Two strictly correlated electrons in a triple dot

In the continuous plane, the density ρ is a sum of normalized Gaussians ∝ exp(−a|r − R|²) with centres R on the z axis: weight 1 with a = 1 at z = 0, weight 0.25 with a = 0.5 at z = 1.5 and weight 0.75 with a = 4 at z = 3. At distance d the two electrons repel with 1/d. V is the least mean repulsion of any plan, a joint distribution of their positions with density ρ.

Bounds on V are rounded outwards (lower ones down, upper ones up). Percentages come from the printed numbers.

Let s be the distance from the z axis. Each electron has ⟨z⟩ = 1.312, a variance of 2.355 in z, and ⟨s²⟩ = 0.4219. The mean d² is at most about 4(2.355 + 0.4219), which would need a fixed centre of mass. As 1/d is falling and convex in d², V ≥ 0.3000, which misses by 7.3% of V (in percentages, the best upper bound below stands for V). Independent electrons would repel by 0.973 (uncertified).

Putting them on opposite sides of the axis keeps ρ and maximizes d² = (z − z′)² + (s + s′)², which leaves a transport problem in the half-plane of (z, s). On a mesh, a plan that pairs cells gives an upper bound. A bilinear Kantorovich potential with u(r) + u(r′) ≤ 1/d everywhere gives V ≥ ∫ρu. Both allow for the curvature of 1/d, at most 2/d³, inside the cells, and for the density beyond the mesh.
cells | V ≥ | V ≤ | gap/V | time
18×6 | 0.3033 | 0.3276 | 7.5% | 0.2 s
30×10 | 0.3191 | 0.3250 | 1.8% | 0.5 s
48×16 | 0.32235 | 0.32419 | 0.57% | 3 s
72×24 | 0.32317 | 0.32391 | 0.23% | 22 s
108×36 | 0.32346 | 0.32379 | 0.10% | 210 s

Moving the dots, with their shapes fixed (72×24 cells):
centres | V ≥ | V ≤
0, 0.375, 0.75 | 0.6081 | 0.6112
0, 0.75, 1.5 | 0.4905 | 0.4924
0, 2.25, 4.5 | 0.2374 | 0.2379

The rest is uncertified, from the finest mesh. For an electron at a given z, the table has the density per unit length, the mean number to its left, its partner's mean position and distance, u on and off the axis, and half the Hartree potential on the axis, which an independent partner would give. Only the potentials' slopes are comparable.
z | per length | number to the left | partner's z | distance | u, s = 0 | u, s = 0.5 | ½v_H
−1 | 0.21 | 0.08 | 2.1 | 3.3 | 0.106 | 0.102 | 0.72
−0.5 | 0.45 | 0.25 | 2.6 | 3.3 | 0.149 | 0.144 | 0.97
0 | 0.60 | 0.52 | 2.9 | 3.1 | 0.197 | 0.191 | 1.11
0.5 | 0.50 | 0.80 | 3.0 | 2.9 | 0.252 | 0.242 | 1.06
1 | 0.30 | 1.00 | 2.2 | 3.0 | 0.311 | 0.293 | 0.91
1.5 | 0.16 | 1.11 | −0.5 | 2.9 | 0.275 | 0.257 | 0.80
2 | 0.11 | 1.17 | −0.5 | 3.1 | 0.223 | 0.211 | 0.83
2.5 | 0.37 | 1.27 | −0.6 | 3.3 | 0.180 | 0.169 | 1.19
3 | 0.88 | 1.61 | −0.01 | 3.1 | 0.135 | 0.124 | 1.60
3.5 | 0.32 | 1.94 | 0.7 | 2.9 | 0.081 | 0.071 | 1.08

The plan has a correlation coefficient of −0.73 along the axis and −0.80 across it. Its mean d² is 9.651, against the limit of 11.1, and d has mean 3.101 and spread 0.19. With 0.91 electrons below z = 0.75, both lie on one side of it with probability 0.09; the least possible is 0.09, and independence gives 0.50.